Masses 1, 4, 5 and 10 with charges 2, 3, 2 and 1 in a 2D trap, at coupling 0.2

In the 2D continuum (ħ = 1), with no exchange symmetry imposed,
H = p₁²/2 + p₂²/8 + p₃²/10 + p₄²/20 + r₁² + 3r₂²/2 + r₃² + r₄²/2 + 1.2/r₁₂ + 0.8/r₁₃ + 0.4/r₁₄ + 1.2/r₂₃ + 0.6/r₂₄ + 0.4/r₃₄.
Bound the lowest energy E.

Final and intermediate bounds are rounded outwards (lower ones down, upper ones up), with their coefficients rounded in the safe direction. Gaps come from the printed bounds.

1. No repulsion. Dropping the positive repulsion leaves independent oscillators, so E ≥ (√2 + √3/2 + √10/5 + √10/10) ≥ 3.228.

2. Tangents. By convexity in r², g/r ≥ 3g/(2d) − gr²/(2d³):
d = 1.3: 1.2/r₁₂ ≥ 1.3846 − 0.547r₁₂²/2
d = 1.4: 0.8/r₁₃ ≥ 0.8571 − 0.292r₁₃²/2
d = 1.4: 0.4/r₁₄ ≥ 0.4285 − 0.146r₁₄²/2
d = 1.2: 1.2/r₂₃ ≥ 1.5 − 0.695r₂₃²/2
d = 1.2: 0.6/r₂₄ ≥ 0.75 − 0.348r₂₄²/2
d = 1.2: 0.4/r₃₄ ≥ 0.5 − 0.232r₃₄²/2
The potential is then at least 5.4202 + Σ Kᵢⱼrᵢ·rⱼ/2, with K = [1.015, 0.547, 0.292, 0.146; 0.547, 1.41, 0.695, 0.348; 0.292, 0.695, 0.781, 0.232; 0.146, 0.348, 0.232, 0.274].

3. A sum of squares. For symmetric B and the mass matrix M, Σ ‖(∇ⱼ + (Br)ⱼ)ψ‖²/(2mⱼ) ≥ 0 says that the kinetic energy plus r·BM⁻¹Br/2 is at least Σ Bᵢᵢ/mᵢ. B = [0.98, 0.34, 0.17, 0.09; 0.34, 2.16, 0.7, 0.4; 0.17, 0.7, 1.75, 0.3; 0.09, 0.4, 0.3, 1.41] leaves
K − BM⁻¹B = [0.01911, 0.0028, 0.0037, 0.00091; 0.0028, 0.014, 0.0022, 0.003; 0.0037, 0.0022, 0.0081, −0.0006; 0.00091, 0.003, −0.0006, 0.00909],
which is diagonally dominant, hence nonnegative. Dropping it, E ≥ 5.4202 + (0.98 + 2.16/4 + 1.75/5 + 1.41/10) ≥ 7.431.

4. A Gaussian trial state. In exp(−r·Cr/20), ⟨pᵢ²⟩ = Cᵢᵢ/10, and each Cartesian component has the covariance 5C⁻¹. A component of rᵢⱼ has the variance σ² = 5(C⁻¹ᵢᵢ + C⁻¹ⱼⱼ − 2C⁻¹ᵢⱼ), and ⟨1/rᵢⱼ⟩ = √(π/2)/σ. Take C = [9, 4, 3, 1; 4, 20, 7, 4; 3, 7, 15, 3; 1, 4, 3, 11], whose leading minors are 9, 164, 2007, 20062, with C⁻¹ = [2509, −390, −320, 1; −390, 1308, −470, −312; −320, −470, 1672, −256; 1, −312, −256, 2007]/20062.
Kinetic energy: 0.05(9 + 20/4 + 15/5 + 11/10) = 0.905
Trap: 5(2·2509 + 3·1308 + 2·1672 + 2007)/20062 ≤ 3.5623
Repulsion: √(2006.2π)·(1.2/√4597 + 0.8/√4821 + 0.4/√4514 + 1.2/√3920 + 0.6/√3939 + 0.4/√4191) ≤ 5.5636
So E ≤ 0.905 + 3.5623 + 5.5636 ≤ 10.031.

Result: 7.431 ≤ E ≤ 10.031. The gap is 38.2% of the trial energy's rise above step 1, 6.803.

Second case. With no exchange symmetry imposed,
H = p₁²/2 + p₂²/8 + p₃²/10 + p₄²/20 + r₁² + 3r₂²/2 + r₃² + r₄²/2 + 6/r₁₂ + 4/r₁₃ + 2/r₁₄ + 6/r₂₃ + 3/r₂₄ + 2/r₃₄.

1. No repulsion. Dropping the positive repulsion leaves independent oscillators, so E ≥ (√2 + √3/2 + √10/5 + √10/10) ≥ 3.22.

2. Tangents. By convexity in r², g/r ≥ 3g/(2d) − gr²/(2d³):
d = 2.1: 6/r₁₂ ≥ 4.285 − 0.648r₁₂²/2
d = 2.62: 4/r₁₃ ≥ 2.290 − 0.223r₁₃²/2
d = 2.8: 2/r₁₄ ≥ 1.071 − 0.092r₁₄²/2
d = 2: 6/r₂₃ ≥ 4.5 − 0.75r₂₃²/2
d = 2.015: 3/r₂₄ ≥ 2.233 − 0.367r₂₄²/2
d = 2: 2/r₃₄ ≥ 1.5 − 0.25r₃₄²/2
The potential is then at least 15.879 + Σ Kᵢⱼrᵢ·rⱼ/2, with K = [1.037, 0.648, 0.223, 0.092; 0.648, 1.235, 0.75, 0.367; 0.223, 0.75, 0.777, 0.25; 0.092, 0.367, 0.25, 0.291].

3. A sum of squares. B = [0.99, 0.43, 0.1, 0.03; 0.43, 1.86, 0.86, 0.5; 0.1, 0.86, 1.68, 0.29; 0.03, 0.5, 0.29, 1.44] leaves
K − BM⁻¹B = [0.008585, 0.00365, −0.00292, −0.00157; 0.00365, 0.01228, 0.00364, −0.00028; −0.00292, 0.00364, 0.00921, 0.0003; −0.00157, −0.00028, 0.0003, 0.00342],
which is diagonally dominant, hence nonnegative. Dropping it, E ≥ 15.879 + (0.99 + 1.86/4 + 1.68/5 + 1.44/10) ≥ 17.81.

4. A Gaussian trial state. Take C = [10, 5, 1, 0; 5, 17, 10, 4; 1, 10, 16, 2; 0, 4, 2, 19], whose leading minors are 10, 145, 1403, 25053, with C⁻¹ = [3104, −1318, 603, 214; −1318, 2981, −1725, −446; 603, −1725, 2595, 90; 214, −446, 90, 1403]/25053.
Kinetic energy: 0.05(10 + 17/4 + 16/5 + 19/10) ≤ 0.968
Trap: 5(2·3104 + 3·2981 + 2·2595 + 1403)/25053 ≤ 4.340
Repulsion: √(2505.3π)·(6/√8721 + 4/√4493 + 2/√4079 + 6/√9026 + 3/√5276 + 2/√3818) ≤ 25.911
So E ≤ 0.968 + 4.340 + 25.911 ≤ 31.22.

Result: 17.81 ≤ E ≤ 31.22. The gap is 47.9% of the trial energy's rise above step 1, 28.